Certifying the spin gap of the cation of benzofuran in the Pariser–Parr–Pople model

The neutral parent is C₈H₆O, with the SMILES c1ccc2occc2c1. Its nine heavy atoms, numbered in that order, have one π orbital each, and the 10 bonds are 1–2–…–9, 1–9 and 4–8. The Hamiltonian is H = −t Σ hᵢⱼ + Σ εᵢnᵢ + U Σ nᵢ↑nᵢ↓ + Σ Vᵢⱼ(nᵢ − zᵢ)(nⱼ − zⱼ), where hᵢⱼ = Σσ (c†ᵢσ cⱼσ + h.c.) hops along a bond. Here t = 2.4 eV and U = 11.13 eV. The site energy εᵢ is −12 eV on oxygen 5, and 0 elsewhere. The core charge zᵢ is 2 on atom 5, and 1 elsewhere. The geometry is idealized as flat, with bonds of 1.4 Å and regular rings. The last sum has each pair of atoms once. At r Å apart, Vᵢⱼ is the Mataga–Nishimoto form U/(1 + Ur/14.4) rounded to 0.01 eV, which at the shortest distances gives 5.35 eV at 1.40 Å, 4.05 eV at 2.265 Å and 3.87 eV at 2.425 Å.

For nine π electrons in this finite lattice model, E(S) is the lowest energy with total spin S. Which spin lies lowest, and by how much?

Bounds are rounded outwards (lower ones down, upper ones up). Gaps and percentages come from the rounded numbers.

The Hückel levels are −12.948, −4.946, −3.328, −2.268, −1.542, 1.876, 2.546, 3.459 and 5.151 eV, so nine free electrons leave an open shell, with one in the orbital at −1.542 eV. Atom by atom, the frontier orbital is (0.07, 0.39, 0.18, −0.27, −0.07, 0.57, 0.44, −0.29, −0.35) at −1.542 eV. The table has the first four of the five possible spins.

S | multiplets | free electrons | E(S) ≤ (numerical eigenvector)
1/2 | 8,820 | −48.52 | −31.824
3/2 | 5,760 | −44.38 | −28.915
5/2 | 1,215 | −38.50 | −24.882
7/2 | 80 | −30.10 | −20.166

The trial states suggest Δ = E(3/2) − E(1/2) ≈ 2.909 eV, but a positive lower bound on Δ needs a lower bound on E(3/2) above −31.824 eV. We minimize ⟨H⟩ over moments for which ⟨A†B⟩ is a positive semidefinite matrix, and verify the dual solution in interval arithmetic. The sector enters as ⟨A†Z⟩ = 0 for Z = Σnᵢ − 9 and the total Sᶻ − S and S⁺, which annihilate a multiplet's top state. Rung 0 draws A and B from 1, cᵢσ, nᵢ, nᵢ↑nᵢ↓, cᵢ↑cᵢ↓ and the spins Sᵢ, and each later rung adds a family, all together with adjoints, spin-rotated images and i ↔ j.

rung | added | moments | seconds | E(1/2) ≥ | E(3/2) ≥ | Δ ≥ | Δ ≤
0 | – | 495 and 495 | 0.7 | −40.970 | −36.904 | −5.080 | 12.055
1 | nᵢ↓cᵢ↑ on the 9 atoms | 711 and 711 | 1.0 | −35.165 | −32.287 | −0.463 | 6.250
2 | c†ᵢσ cⱼσ′ and cᵢσ cⱼσ′ on the 10 bonds | 2091 and 2091 | 15 | −33.651 | −30.755 | 1.069 | 4.736
3 | Sᶻᵢcⱼ↑ + S⁻ᵢcⱼ↓ on the 10 bonds | 2907 and 2907 | 27 | −33.103 | −30.326 | 1.498 | 4.188
4 | nᵢcⱼ↑ on the 10 bonds | 4287 and 4287 | 70 | −32.829 | −29.963 | 1.861 | 3.914

Rung 2 is the first to prove Δ > 0, and the last bracket is 71% as wide as the expected gap. For the other spins, rung 1 without the condition on S⁺ gives E(S) ≥ −27.720 eV for all S ≥ 5/2. So the ground state is a doublet, and these bounds put every other spin at least 1.861 eV higher. The differences of each rung's two lower bounds, 2.878, 2.896, 2.777 and 2.866 eV from rung 1 on, are only estimates. At rung 2, a rotation-invariant mixture with only ⟨S²⟩ ≥ 15/4 has 889 moments and gives E(3/2) ≥ −33.529 eV, a loss of 2.774 eV. Keeping Sᶻ = 3/2 but dropping the condition on S⁺ gives −30.757 eV, a loss of 0.002 eV.

Some uncertified moments at rung 4, beside the trial states', are:

moment | S = 1/2, optimum | S = 1/2, trial | S = 3/2, optimum | S = 3/2, trial
⟨Sᶻ₁⟩ | 0.031 | −0.038 | 0.174 | 0.167
⟨Sᶻ₂⟩ | 0.058 | 0.091 | 0.154 | 0.065
⟨Sᶻ₃⟩ | 0.065 | 0.051 | 0.212 | 0.261
⟨Sᶻ₄⟩ | 0.038 | 0.003 | 0.155 | 0.173
⟨Sᶻ₅⟩ | 0.032 | 0.025 | 0.062 | 0.020
⟨Sᶻ₆⟩ | 0.085 | 0.117 | 0.253 | 0.323
⟨Sᶻ₇⟩ | 0.082 | 0.122 | 0.187 | 0.175
⟨Sᶻ₈⟩ | 0.016 | −0.015 | 0.072 | −0.011
⟨h₁₂⟩ | 1.165 | 1.240 | 1.019 | 1.258
⟨h₁₉⟩ | 1.152 | 1.205 | 0.843 | 0.593
⟨h₂₃⟩ | 1.119 | 1.040 | 0.917 | 0.963
⟨h₃₄⟩ | 1.108 | 1.244 | 0.859 | 0.691
⟨h₄₅⟩ | 0.835 | 0.691 | 0.858 | 0.973
⟨h₄₈⟩ | 0.921 | 0.981 | 0.814 | 0.887
⟨h₅₆⟩ | 0.958 | 1.065 | 0.810 | 0.754
⟨h₆₇⟩ | 1.181 | 1.077 | 0.811 | 0.652
electrons per orbital at −4.946 | 1.935 | 1.934 | 1.891 | 1.905
electrons per orbital at −3.328 | 1.873 | 1.908 | 1.684 | 1.837
electrons per orbital at −2.268 | 1.612 | 1.793 | 1.233 | 1.057
electrons per orbital at −1.542 | 1.301 | 1.122 | 1.105 | 1.052
electrons per orbital at 1.876 | 0.152 | 0.120 | 0.680 | 0.749